Temple's bound with a proved gap for a 15-site piece of the square lattice in the Hubbard model

The sites, with one orbital each, lie on a square grid:

     1
     2   3
 4   5   6   7   8
 9  10  11  12  13
        14  15

The 20 nearest-neighbour bonds are 1–2–3, 4–5–6–7–8, 9–10–11–12–13, 14–15, 2–5, 3–6, 4–9, 5–10, 6–11, 7–12, 8–13, 11–14 and 12–15. The Hamiltonian is H = −t Σ hᵢⱼ + U Σ nᵢ↑nᵢ↓, where hᵢⱼ = Σσ (c†ᵢσ cⱼσ + h.c.) hops along a bond. Here t = 1 and U = 2, so energies are in units of t.

With five electrons and total spin 3/2, this finite lattice model has 17,472 multiplets, with energies E₀ ≤ E₁ ≤ …. We bound E₀ from both sides, using only products of the Hamiltonian with vectors.

Bounds are rounded outwards: lower ones (including Temple's ρ) down, and upper ones (the mean energies) up. Differences and percentages come from the printed numbers.

Temple's inequality says that a state with mean energy m and variance σ² gives E₀ ≥ m − σ²/(ρ − m), provided that m < ρ ≤ E₁. It follows from ⟨(H − E₀)(H − ρ)⟩ ≥ 0. A Ritz value for E₁ is an upper bound, so it can't serve as ρ. But the repulsion is positive, so no level Eⱼ falls as U grows, and at U = 0 all are known. The one-electron levels are ±3.0519, ±2.2515, ±1.6427, ±1.3562, ±0.9626, ±0.3898 and 0 (three times). Listing their occupations from the lowest up, the free quartets begin:

level | occupations | energy
E₀ | 2111 | −11.3542
E₁ | 21101 | −10.9606
E₂ | 21011 | −10.6741
E₃ | 1211 | −10.5538
E₄ | 211001 | −10.3878
E₅ | 12101 | −10.1602

The free E₁ gives ρ = −10.961, but at U = 2 the best trial state has m = −10.913154, which is above it. So start from E₂ ≥ −10.675 and raise U in steps, with the start and the steps planned from the numerical low spectrum up to the final U. Eⱼ ≥ x means that at most j levels lie below x, so finding i of them in a window under x leaves at most j − i below the window, there and at all larger U. Residuals verify each value to 10⁻⁴ (0.04 s in all, without the planning).

U | known | eigenvalues found below that | conclusion
1 | E₂ ≥ −10.675 | −10.6886 | E₁ ≥ −10.689

So ρ = −10.689 is valid at U = 2. The trial states are Lanczos vectors grown from the free ground quartet, which has Σ⟨nᵢ↑nᵢ↓⟩ = 0.0004 + 0.013 + 0.010 + 3×0.007 + 0.037 + 0.041 + 0.025 + 0.026 + 0.053 + 0.033 + 2×0.006 + 0.011 ≈ 0.282, and so m ≈ −11.3542 + 2×0.282. The tridiagonal matrix begins with −10.79, −3.10, −3.52, −3.63, −3.97 on its diagonal and 0.90, 2.62, 3.06, 3.29 beside it. Lehmann's bound is Temple's for the vector of the same Krylov space that makes it highest. Widths are shares of the 0.124 that m gains in all.

Lanczos steps | m ≥ E₀ | σ² | ρ − m | Temple | width | Lehmann | width
0 | −10.789 | 0.810 | 0.100 | −18.9 | 6541% | −18.9 | 6541%
1 | −10.893 | 0.0901 | 0.204 | −11.34 | 360% | −11.30 | 328%
2 | −10.907 | 0.0197 | 0.218 | −10.998 | 73% | −10.980 | 59%
3 | −10.910 | 0.00619 | 0.221 | −10.939 | 23% | −10.931 | 17%
4 | −10.9121 | 0.00230 | 0.2231 | −10.923 | 8.8% | −10.9188 | 5.4%
6 | −10.9128 | 0.000727 | 0.2238 | −10.9161 | 2.7% | −10.9143 | 1.2%
8 | −10.91303 | 0.000299 | 0.22403 | −10.9144 | 1.1% | −10.91350 | 0.38%
10 | −10.913109 | 0.000134 | 0.224109 | −10.91371 | 0.48% | −10.91329 | 0.15%
12 | −10.913142 | 0.000047 | 0.224142 | −10.91336 | 0.18% | −10.913209 | 0.054%
15 | −10.913154 | 0.0000063 | 0.224154 | −10.913183 | 0.023% | −10.913167 | 0.010%

Taking E₀ ≈ −10.913154, after one step the upper bound is off by 0.020 and Temple's by 0.43. The inequality allows the admixed states to sit at ρ, 0.224 above E₀, while their typical excitation energy σ²/(m − E₀) is 0.0901/0.020 ≈ 4.5. The numerical E₁ ≈ −10.482 in place of ρ would narrow Temple's last bracket by a factor of 1.92. Temple's last bound is −10.913183, and Lehmann's best gives −10.913167 ≤ E₀ ≤ −10.913154. This quartet is nondegenerate, with the next at least 0.224154 higher.